Density-matrix bounds for doublet MgP as its bond stretches, (5e, 7o)

The bond length is set to r = 2, 2.33, 2.8, 3.4, 4, 4.7 and 5.8 Å. At each point H is the Coulomb Hamiltonian of 5 electrons in the 7 natural orbitals of a ²A₂ CASSCF/def2-SVP solution, with 11 inner orbitals (7 a₁, 2 b₁, 2 b₂) kept full. The orbitals are instead those of ²B₁ at 5.8 Å. This finite model is defined by its integrals in double precision, and its lower bounds say nothing about the continuum.

Orbitals at 2.33 Å (C2v labels; main atomic weights; outer means beyond the valence shells):
1 (a₁): σ on P; P 3p 54%, P 3s 38%
2 (a₁): σ on Mg; Mg 3s 67%, Mg 3p 25%
3 (b₁), 4 (b₂): P 3pπ
5 (a₁): outer σ
6 (b₁), 7 (b₂): outer P dπ

E(r) is H's lowest doublet eigenvalue, in millihartree (mEh) from −540.061 hartree. The correlation energy will mean its depth below Φ, the high-spin determinant of these orbitals with most weight in that state (or the lowest, where none has any). How do the lower bounds hold up along this path, and what do they prove about its shape?

Energy bounds are rounded outwards (lower ones down, upper ones up). The gaps and percentages that follow come from the printed numbers.

⟨H⟩ is linear in the one- and two-electron density matrices (the moments), so its minimum under conditions that every state obeys is a lower bound, here certified in interval arithmetic. The minimizing moments are called the optimum. With annihilators a, occupations n = a†a and their total N, ⟨B†B⟩ ≥ 0 for any linear combination B of monomials aa (D), a†a† (Q) or a†a (G). For aaa (T1) or a†aa (T2), the three-electron terms cancel in ⟨B†B + BB†⟩ ≥ 0. With S_z = S = 1/2, the sum rules are ⟨X(N↑ − 3)⟩ = ⟨X(N↓ − 2)⟩ = ⟨XS₊⟩ = 0 for X = 1 or a†a.

Full CI gives the trial state Ψ, which is numerically exact, so the gaps below are the lower bounds' own slack.
r | state | natural occupations | weight of Φ | correlation energy | E ≤
2 Å | ²A₂ | 1.96 1.00 1.00 1.00 0.01 0.01 0.01 | < 0.01 | 91.5 | −35.932
2.33 Å | ²A₂ | 1.96 1.00 1.00 1.00 0.02 0.01 0.01 | < 0.01 | 91.5 | −91.647
2.8 Å | ²A₂ | 1.96 1.00 1.00 1.00 0.02 0.01 0.01 | < 0.01 | 92.1 | −88.619
3.4 Å | ²A₂ | 1.96 1.00 1.00 1.00 0.03 0.01 0.01 | < 0.01 | 92.6 | −53.703
4 Å | ²A₂ | 1.76 1.02 1.00 1.00 0.22 0.00 0.00 | < 0.01 | 102 | −27.250
4.7 Å | ²A₂ | 1.80 1.00 1.00 1.00 0.20 0.00 0.00 | < 0.01 | 51.7 | −14.894
5.8 Å | ²B₁ | 1.92 1.13 1.00 0.87 0.08 0.00 0.00 | 0.54 | 39.4 | −14.958
At every point, Φ is a poor reference. It may lie well above the Hartree–Fock determinant, which would make the relative gaps there look smaller.

Lower bounds, with each gap as a share of the correlation energy:
r | DQ | DQG | DQG+T1 | DQG+T1+T2
2 Å | −162.4 (138%) | −42.55 (7.2%) | −39.64 (4.1%) | −36.121 (0.21%)
2.33 Å | −217.9 (138%) | −97.74 (6.7%) | −95.13 (3.8%) | −91.829 (0.20%)
2.8 Å | −215.8 (138%) | −94.34 (6.2%) | −92.05 (3.7%) | −88.793 (0.19%)
3.4 Å | −187.7 (145%) | −59.50 (6.3%) | −57.36 (3.9%) | −53.884 (0.20%)
4 Å | −311 (278%) | −35.95 (8.5%) | −31.02 (3.7%) | −27.468 (0.21%)
4.7 Å | −356 (660%) | −23.71 (17%) | −20.01 (9.9%) | −15.580 (1.3%)
5.8 Å | −403 (985%) | −18.47 (8.9%) | −16.498 (3.9%) | −15.028 (0.18%)
mean seconds | 0.3 | 0.5 | 1.1 | 6.3

Next is the DQG optimum, uncertified. An eigenvalue is the least value of a condition's mean square over B with coefficients of norm 1 (– if above −10⁻⁵). At 4 Å, 4.7 Å and 5.8 Å another doublet is so close that the optimum may resemble a mixture of states.
r | DQG gap | largest difference from Ψ's occupations | T1 eigenvalue | T2 eigenvalue | gap closed by T1
2 Å | 6.618 | 0.023 | −0.010 | −0.020 | 44%
2.33 Å | 6.093 | 0.012 | −0.0089 | −0.017 | 43%
2.8 Å | 5.721 | 0.010 | −0.0077 | −0.015 | 40%
3.4 Å | 5.797 | 0.011 | −0.0083 | −0.017 | 37%
4 Å | 8.70 | 0.064 | −0.053 | −0.058 | 57%
4.7 Å | 8.816 | 0.23 | −0.036 | −0.045 | 42%
5.8 Å | 3.512 | 0.19 | −0.015 | −0.024 | 56%

At 2.33 Å, Ψ has the leading weights |2111000⟩ 0.975, |0111200⟩ 0.0038, |1111100⟩ 0.0036 (digits are occupations of that point's natural orbitals, in order). The DQG optimum violates T2, for example on orbitals 1 [σ on P] and 2 [σ on Mg]. Take B₁ = n₁↑a₂↓, B₂ = n₁↓a₂↓ and B₃ = a†₁↑a₂↑a₁↓ (braces are anticommutators).
rounded mean of | Ψ | DQG
{B₁†, B₁} = n₁↑n₂↓ + n₁↑(1−n₂↓) = n₁↑ | 0.981 | 0.975
{B₂†, B₂} = n₁↓n₂↓ + n₁↓(1−n₂↓) | 0.980 | 0.974
{B₃†, B₃} = (1−n₁↑)n₁↓n₂↑ + n₁↑(1−n₁↓)(1−n₂↑) | 0.005 | 0.011
{B₁†, B₂} = n₁↑n₁↓n₂↓ + n₁↑n₁↓(1−n₂↓) = n₁↑n₁↓ | 0.976 | 0.972
{B₁†, B₃} = −a†₁↑a†₂↓a₁↑a†₁↑a₂↑a₁↓ = −a†₁↑a†₂↓a₂↑a₁↓ | 0.001 | 0.013
{B₂†, B₃} = −a†₁↑a₂↑a₁↓a†₁↓a†₂↓a₁↓ = a†₁↑a†₂↓a₂↑a₁↓ | −0.001 | −0.013
For B = B₁ − B₂ − B₃, the last column gives ⟨B†B + BB†⟩ = 0.975 + 0.974 + 0.011 − 2×0.972 − 2×0.013 − 2×0.013 = −0.036, against 0.010 in Ψ. Alone, this 3×3 block gives E ≥ −97.38, closing 5.9% of the gap.

That optimum also violates T1, for example on orbitals 1 [σ on P], 2 [σ on Mg] and 5 [outer σ]. Take B₁ = a₅↓a₂↓a₁↑ and B₂ = a₅↓a₂↑a₁↓.
rounded mean of | Ψ | DQG
{B₁†, B₁} = n₁↑n₂↓n₅↓ + (1−n₁↑)(1−n₂↓)(1−n₅↓) = 1 − n₁↑ − n₂↓ − n₅↓ + n₁↑n₂↓ + n₁↑n₅↓ + n₂↓n₅↓ | 0.0064 | 0.0197
{B₂†, B₂} = n₁↓n₂↑n₅↓ + (1−n₁↓)(1−n₂↑)(1−n₅↓) | 0.0093 | 0.0040
{B₁†, B₂} = [n₅↓ + (1−n₅↓)]a†₁↑a†₂↓a₂↑a₁↓ = a†₁↑a†₂↓a₂↑a₁↓ | −0.0005 | −0.0131
In the last column the cross term's size exceeds the Cauchy–Schwarz limit √(0.0197×0.0040) = 0.0089. For B = B₁ + 2B₂, ⟨B†B + BB†⟩ = 0.0197 + 4×0.0040 − 4×0.0131 = −0.0167, against 0.0416 in Ψ. Alone, this 2×2 block gives E ≥ −97.70, closing 0.7% of the gap.

At 4.7 Å, where the DQG gap is largest in mEh, Ψ has the leading weights |2111000⟩ 0.833, |1111100⟩ 0.132, |0111200⟩ 0.032. The DQG optimum violates T1, for example on orbitals 1 [Mg 3sσ], 2 [σ on P] and 5 [Mg 3pσ]. Take B₁ = a₅↓a₂↑a₁↓ and B₂ = a₅↓a₁↓a₁↑.
rounded mean of | Ψ | DQG
{B₁†, B₁} = n₁↓n₂↑n₅↓ + (1−n₁↓)(1−n₂↑)(1−n₅↓) = 1 − n₁↓ − n₂↑ − n₅↓ + n₁↓n₂↑ + n₁↓n₅↓ + n₂↑n₅↓ | 0.082 | 0.150
{B₂†, B₂} = n₁↑n₁↓n₅↓ + (1−n₁↑)(1−n₁↓)(1−n₅↓) | 0.001 | 0.004
{B₁†, B₂} = −[n₁↓n₅↓ − (1−n₁↓)(1−n₅↓)]a†₂↑a₁↑ = (1 − n₁↓ − n₅↓)a†₂↑a₁↑ | −0.005 | −0.065
In the last column the cross term's size exceeds the Cauchy–Schwarz limit √(0.150×0.004) = 0.024. For B = B₁ + 2B₂, ⟨B†B + BB†⟩ = 0.150 + 4×0.004 − 4×0.065 = −0.094, against 0.066 in Ψ. Alone, this 2×2 block gives E ≥ −23.44, closing 3.1% of the gap.

That optimum also violates T2, for example on orbitals 1 [Mg 3sσ], 2 [σ on P], 4 [P 3pπ] and 5 [Mg 3pσ]. Take B₁ = a†₄↑a₂↑a₁↑, B₂ = a†₄↑a₅↑a₁↑ and B₃ = a†₄↓a₅↓a₁↑.
rounded mean of | Ψ | DQG
{B₁†, B₁} = n₁↑n₂↑(1−n₄↑) + (1−n₁↑)(1−n₂↑)n₄↑ = n₄↑ + n₁↑n₂↑ − n₁↑n₄↑ − n₂↑n₄↑ | 0.182 | 0.261
{B₂†, B₂} = n₁↑(1−n₄↑)n₅↑ + (1−n₁↑)n₄↑(1−n₅↑) | 0.081 | 0.251
{B₃†, B₃} = n₁↑(1−n₄↓)n₅↓ + (1−n₁↑)n₄↓(1−n₅↓) | 0.023 | 0.026
{B₁†, B₂} = [n₁↑(1−n₄↑) − (1−n₁↑)n₄↑]a†₂↑a₅↑ = (n₁↑ − n₄↑)a†₂↑a₅↑ | −0.010 | −0.032
{B₁†, B₃} = [n₁↑ + (1−n₁↑)]a†₂↑a†₄↓a₅↓a₄↑ = a†₂↑a†₄↓a₅↓a₄↑ | −0.009 | −0.068
{B₂†, B₃} = −[n₁↑ + (1−n₁↑)]a†₄↓a†₅↑a₅↓a₄↑ = −a†₄↓a†₅↑a₅↓a₄↑ | 0.036 | 0.072
For B = B₁ − B₂ + 4B₃, the last column gives ⟨B†B + BB†⟩ = 0.261 + 0.251 + 16×0.026 + 2×0.032 − 8×0.068 − 8×0.072 = −0.128, against 0.291 in Ψ. Alone, this 3×3 block gains next to nothing.

At 5.8 Å, Ψ has the leading weights |2210000⟩ 0.541, |2012000⟩ 0.418, |0210200⟩ 0.022. The DQG optimum violates T1, for example on orbitals 1 [Mg 3sσ] and 5 [Mg 3pσ]. For B = a₅↓a₁↓a₁↑, {B†, B} = n₁↑n₁↓n₅↓ + (1−n₁↑)(1−n₁↓)(1−n₅↓) = 1 − n₁↑ − n₁↓ − n₅↓ + n₁↑n₁↓ + n₁↑n₅↓ + n₁↓n₅↓ has the rounded mean 0.000 in Ψ, but −0.012 in that optimum. Alone, this inequality, the better of two tried, gives E ≥ −18.21, closing 7.4% of the gap.

One point's lower bound and another's upper bound enclose E(5.8 Å) − E(2.33 Å), which the trial energies put at 76.689.
conditions | at least | at most | width over that
DQG | −18.47 − (−91.647) = 73.177 | −14.958 − (−97.74) = 82.782 | 13%
DQG+T1 | −16.498 − (−91.647) = 75.149 | −14.958 − (−95.13) = 80.172 | 6.5%
DQG+T1+T2 | −15.028 − (−91.647) = 76.619 | −14.958 − (−91.829) = 76.871 | 0.33%
DQG+T1+T2 proves that 2.33 Å is the lowest of these points in this orbital space, whereas DQG+T1 cannot rule out 2.8 Å.